Two bosons and an impurity in a one-dimensional trap

Two identical bosons A of mass 1 and an atom B of mass 2 move on a continuous line, each in a harmonic trap with ħ = ω = 1. Pairs repel by gδ(x − x′), with g(AA) = 10 and g(AB) = 10. E is the lowest level of odd parity of the internal motion, without the centre of mass's ½.

Bounds are rounded outwards (lower ones down, upper ones up). Gaps come from the printed numbers.

In mass-scaled coordinates this is a plane oscillator, where a pair of reduced mass μ makes a δ line of strength γ = g√μ: 10√(1/2) = 7.0711 for AA and 10√(2/3) = 8.1650 for AB. Each ordering fills a wedge of angle φ, with cos²φ = (1/2) × (2/3)/1² = 1/3 (54.736°) for AAB and cos²φ = (2/3) × (2/3)/2² = 1/9 (70.529°) for ABA. Free levels are 2, 4, 4, 6, 6, 6, 8, 8, …, and hard cores on all three pairs give 1 + 180°/54.736° in AAB, so 2 ≤ E ≤ 4.289.

In the free state with (1, 0) quanta along and across AA, √π V = 7.0711 + 2 × 8.1650 × 1/3 ≈ 12.514, so first order estimates 2 + 12.514/√π = 9.060, beyond even the hard-core value.

Weinstein weakens each line by letting it act on only n Hermite modes. With G their free resolvent, each negative eigenvalue of 1/γ + G(ε) is a level lifted above ε. Take ε = 3.51 and the mode x exp(−x²/2), which leaves 2.01 for the motion across. On one line G = Γ(−0.755)/2Γ(−0.255) = 0.50765. Between lines whose directions differ by θ, √π G = Σⱼ C(2j, j) 4⁻ʲ cos²ʲ⁻¹θ (cos²θ − 2j sin²θ)/(2j + 2 − ε):
AA and AB, θ = 54.736°: √(1/3) × [−1/1.51 − (1/2)/0.49 − (7/24)/2.49 − (55/432)/4.49 − (175/3456)/6.49 + …], so the whole series gives G = −0.59909
AB and the other AB, θ = 180° − 70.529°: −√(1/9) × [−1/1.51 − (5/6)/0.49 − (31/216)/2.49 − (235/11664)/4.49 − 0.00263/6.49 + …], so G = 0.45615.
On AA and the normalized sum of the AB modes (whose coupling to AA gains √2), 1/γ + G = [[0.14142 + 0.50765, −0.84724], [−0.84724, 0.12247 + 0.50765 + 0.45615]], with eigenvalues −0.0073 and 1.74. Of one free level under 3.51, none can stay, so E ≥ 3.51. At 3.56, [[0.729, −0.892], [−0.892, 1.199]] lifts zero of one, too few.

Rayleigh–Ritz with polynomials in each wedge's polar coordinates gives upper bounds. Gaps are relative to the shift from 2, about 1.88.
n | trial functions | lower | upper | gap | time
1 | hard cores | 3.51 | 4.29 | 41% | 70 ms
2 | 12 | 3.864 | 3.947 | 4.4% | 80 ms
4 | 40 | 3.87672 | 3.87759 | 0.046% | 90 ms
8 | 84 | 3.877490 | 3.877575 | 0.0045% | 0.12 s
16 | 180 | 3.877564 | 3.877575 | 0.00059% | 0.23 s
32 | 288 | 3.8775733 | 3.8775750 | 9.0×10⁻⁵% | 0.75 s
So 3.8775733 ≤ E ≤ 3.8775750. Eight modes give 2.547 without AA (whose trial ⟨V⟩ is 0.252) and 2.850 without AB (whose trial ⟨V⟩ is 0.123).

The same methods enclose the other low levels of this symmetry.
level | free | bounds (lower at n = 8) | all cores hard
second | 4 | [5.79895, 5.79933] | 1 + 360°/70.529° ≈ 6.104 in ABA
third | 4 | [5.869095, 5.869162] | 3 + 180°/54.736° ≈ 6.289 in AAB
fourth | 6 | [7.067165, 7.067167] | 1 + 360°/54.736° ≈ 7.577 in AAB
fifth | 6 | [7.7394, 7.7407] | 3 + 360°/70.529° ≈ 8.104 in ABA
sixth | 6 | [7.84209, 7.84227] | 5 + 180°/54.736° ≈ 8.289 in AAB

Scaling all couplings:
g(AA), g(AB) | lower at n = 16 | upper
1, 1 | 2.5795406 | 2.5795424
5, 5 | 3.546527 | 3.546540
20, 20 | 4.0750965 | 4.0751041
100, 100 | 4.2449890 | 4.2449933